Quantum Max Cut on a graph with 12 vertices and 17 edges

On 12 qubits, hᵢⱼ = (1 − SWAPᵢⱼ)/2 projects on a singlet. Bound the top eigenvalue λ of Σ hᵢⱼ over the 17 edges 1–2, 1–3, 2–3, 2–5, 3–4, 4–5, 4–8, 5–6, 5–9, 6–7, 7–8, 8–9, 8–11, 9–10, 10–11, 10–12, 11–12.

Bounds are rounded outwards (lower ones down, upper ones up). Percentages come from the printed bounds, and the share of λ that the matching achieves is rounded down.

Any state's score bounds λ from below. A maximum cut, {1,2,4,6,7,9,11,12} | {3,5,8,10}, misses 1–2, 6–7, 11–12, and scores 14/2 as a product state. Singlets on the matching 1–2, 3–4, 5–9, 6–7, 8–11, 10–12 leave 1/4 on the other edges, and score 6 + 11/4 = 8.75.

From above, a star of d edges has Σh ≤ (d+1)/2, so the positive parts of 2⟨h⟩ − 1 form a fractional matching. Its dual, yᵢ + yⱼ ≥ 1 with y = 1/2 on every vertex, gives λ ≤ (17 + 6)/2 = 11.5.

Squares of Hermitian operators are nonnegative, and expand by h² = h and {hᵢⱼ, hᵢₖ} = (hᵢⱼ + hᵢₖ − hⱼₖ)/2. Images are under (1 12)(2 11)(3 10)(4 9)(5 8)(6 7).
  (9 − 7h₃,₄ − 3(h₄,₅ + h₄,₈))² = 81 − 56h₃,₄ − 30(h₄,₅ + h₄,₈) − 10.5(h₃,₅ + h₃,₈) − 4.5h₅,₈, weight 2, 2 images
  (8 − 5h₂,₅ − 2(h₄,₅ + h₅,₉) − 3h₅,₆)² = 64 − 37.5h₂,₅ − 18(h₄,₅ + h₅,₉) − 25.5h₅,₆ − 5(h₂,₄ + h₂,₉) − 7.5h₂,₆ − 3(h₄,₆ + h₆,₉) − 2h₄,₉, weight 3, 2 images
  (6 − 3h₅,₆ − 5h₆,₇)² = 36 − 19.5h₅,₆ − 27.5h₆,₇ − 7.5h₅,₇, weight 2, 2 images
  (3 − 2(h₁,₂ + h₁,₃ + h₂,₃))² = 9 − 6(h₁,₂ + h₁,₃ + h₂,₃), weight 19, 2 images
The weighted sum is ≥ 0, with constant 2×2×81 + 2×3×64 + 2×2×36 + 2×19×9 = 1194. Dropping non-edges, each coefficient of −h should reach 114:
  1–2, 11–12: 19×6 = 114
  1–3, 10–12: 19×6 = 114
  2–3, 10–11: 19×6 = 114
  2–5, 8–11: 3×37.5 = 112.5, short by 1.5 each
  3–4, 9–10: 2×56 = 112, short by 2 each
  4–5, 8–9: 2×30 + 3×18 = 114
  4–8, 5–9: 2×30 + 3×18 = 114
  5–6, 7–8: 3×25.5 + 2×19.5 = 115.5
  6–7: 2×2×27.5 = 110, short by 4
Since h ≤ 1, λ ≤ (1194 + 11)/114 < 10.5702.

Diagonalization certifies 9.6812 ≤ λ ≤ 9.6813. Measured from the lower end, the stars are 19% off and these squares 9.2%. At level k of a hierarchy, a semidefinite program finds the best sum of squares of degree-k polynomials in Paulis or swaps:
  Pauli level 1 (36 moments): λ ≤ 13.7823, 42% off
  swap level 1 (801 moments, 0.4 s): λ ≤ 9.9429, 2.7% off
  Pauli level 2 (801 moments, 0.8 s): λ ≤ 9.7951, 1.2% off
  swap level 1 plus products of two edges (2751 moments, 11 s): λ ≤ 9.6825, 0.013% off

Uncertified ⟨h⟩ at swap level 1 (in brackets, the top eigenstate), for one edge of each symmetry class: 0.57 (0.55) on 1–2, 0.40 (0.39) on 1–3, 0.49 (0.48) on 2–3, 0.70 (0.70) on 2–5, 0.80 (0.79) on 3–4, 0.51 (0.50) on 4–5, 0.56 (0.53) on 4–8, 0.52 (0.47) on 5–6, 0.84 (0.85) on 6–7. The relaxation puts 17.507 on the 55 pairs within {1…11}, where a total spin ≥ 1/2 allows (11 − 1)(11 + 3)/8 = 17.5. That constraint with its symmetry images gains almost nothing.

Total spin 6 scores 0. For each lower total spin S, the top eigenvalue, and its bound from swap level 1 with ⟨hS²⟩ = S(S+1)⟨h⟩ imposed:
  S = 5, irrep [11,1], dimension 12 − 1 = 11: 3.073; bound 3.075
  S = 4, irrep [10,2], dimension 66 − 12 = 54: 5.572; bound 5.747
  S = 3, irrep [9,3], dimension 220 − 66 = 154: 7.398; bound 7.761
  S = 2, irrep [8,4], dimension 495 − 220 = 275: 8.911; bound 9.163
  S = 1, irrep [7,5], dimension 792 − 495 = 297: 9.561; bound 9.863
  S = 0, irrep [6,6], dimension 924 − 792 = 132: 9.681; bound 9.930
Only S = 0 and 1 have bounds reaching λ.

By the printed squares alone, the matching achieves 8.75/10.5702 ≥ 82.7% of λ.